The saturation field of the spin-½ Heisenberg orthogonal-dimer chain

Each cell n ∈ ℤ has spins aₙ, bₙ, cₙ and dₙ of length ½ (ħ = 1), and

H = H₀ − h Sᶻ_total, with H₀ = Σₙ [−aₙ·bₙ − aₙ·cₙ − bₙ·dₙ − cₙ·dₙ + 2 (bₙ·cₙ + dₙ·aₙ₊₁)].

Bracket h_sat, the least h at which the polarized state is a ground state.

Bounds and percentage ranges are rounded outwards (lower ends down, upper ends up), but values after ≈ are rounded to the nearest. Excesses come from the printed numbers.

The polarized state has ⟨H₀⟩ = −4 × 1/4 + 2 × 2 × 1/4 = 0 per cell. A magnon (one spin lowered by a step) of momentum k costs an eigenvalue of h + T, where the Hermitian matrix T has

T_aa = 0, T_bb = 0, T_cc = 0, T_dd = 0, T_ab = −0.5, T_ac = −0.5, T_ad = e^(−ik), T_bc = 1, T_bd = −0.5, T_cd = −0.5.

With u = cos k, det(h + T) = (h − 1)(h³ + h² − 2h + u − 1). This is h(h + 2)(h − 1)² at k = 0 and (h − 1)(h + 1)(h² − 2) at k = π. Over all k, the largest root in h occurs at k = π. Below it a magnon lowers the energy, so h_sat ≥ h₁ = √2 ≈ 1.41421.

For each spin let ν = ½ − Sᶻ and β = S⁺. Then, summing the quadratic form over sites, H = const + β†(h + T)β + V, with

V = Σₙ [−ν(aₙ)ν(bₙ) − ν(aₙ)ν(cₙ) − ν(bₙ)ν(dₙ) − ν(cₙ)ν(dₙ) + 2 [ν(bₙ)ν(cₙ) + ν(dₙ)ν(aₙ₊₁)]].

Magnons attract through ν(aₙ)ν(bₙ), ν(aₙ)ν(cₙ), ν(bₙ)ν(dₙ) and ν(cₙ)ν(dₙ), so h₁ might not suffice.

N magnons that change H₀ by E prove h_sat ≥ −E/N. Each row below limits the span from the first magnon to the last, in sites ordered a₁, b₁, c₁, d₁, a₂, …, which cramps the larger N.

N | greatest span | states | momentum | mean span | h_sat ≥ | above h₁?
2 | 48 | 192 | 0 | 23.9 | 1.40963 | no
3 | 24 | 1104 | 0 | 4.0 | 1.45742 | yes
4 | 16 | 2240 | 0 | 9.9 | 1.42922 | yes
5 | 12 | 1980 | 0 | 7.8 | 1.47244 | yes
6 | 12 | 3168 | 0 | 9.8 | 1.44407 | yes

The five magnons favour a₁b₁d₁b₂d₂ (5.4%), a₁b₁d₁c₂d₂ (5.4%) and a₁b₁a₂b₂d₂ (5.4%), with the rest spread over other configurations. A matrix-product state of bond dimension 2 has ⟨H₀⟩ ≤ −2.999999 and ⟨Sᶻ⟩ ≥ −0.000001 per cell, which gives h_sat ≥ (0 + 2.999999)/(2 + 0.000001) ≥ 1.49999.

From above, H is the sum of the translates of

K = −a₁·b₁ − a₁·c₁ − b₁·d₁ − c₁·d₁ + 2 (b₁·c₁ + d₁·a₂) − h[(1/2) (aᶻ₁ + aᶻ₂) + bᶻ₁ + cᶻ₁ + dᶻ₁],

whose polarized state lies below all its states with 1, 2, 3 and 4 magnons beyond h ≈ 2.763, 1.768, 1.358 and 0.505 respectively (no larger number needs more than the highest of these), so h_sat ≤ 2.763. Longer runs of sites, and added terms that cancel between translates, give these upper bounds:

best cluster tried of each length | equal shares | best terms added | excess over 1.49999 | time
a₁…a₂ | 2.763 | 1.557 | 3.8% | 0.04 s
b₁…c₂ | 1.50001 | 1.50001 | 0.0013% | 0.04 s

So 1.49999 ≤ h_sat ≤ 1.50001, which exceeds h₁ by 6.0 to 6.1%. The lower bound comes from the matrix-product state, and the upper from the row b₁…c₂, by separate certificates that are not printed.

With coupling g on bₙ·cₙ + dₙ·aₙ₊₁, and 2, 3 and 4 magnons kept within spans of only 32, 16 and 10 sites, which can understate or hide their binding:

g | h₁ | reached at | from 2 to 4 magnons | best upper bound on b₁…c₃
0.5 | (−3 + √17)/4 ≈ 0.2808 | k = π | not needed | 0.2808
1 | (−1 + √5)/2 ≈ 0.6180 | k = π | not needed | 0.6181
3 | (1 + √13)/2 ≈ 2.3028 | k = π | 2.4249 (N = 3) | 2.5001
4 | 1 + √5 ≈ 3.2361 | k = π | 3.4056 (N = 3) | 3.5001
6 | 2 + √10 ≈ 5.1623 | k = π | 5.3935 (N = 4) | 5.5001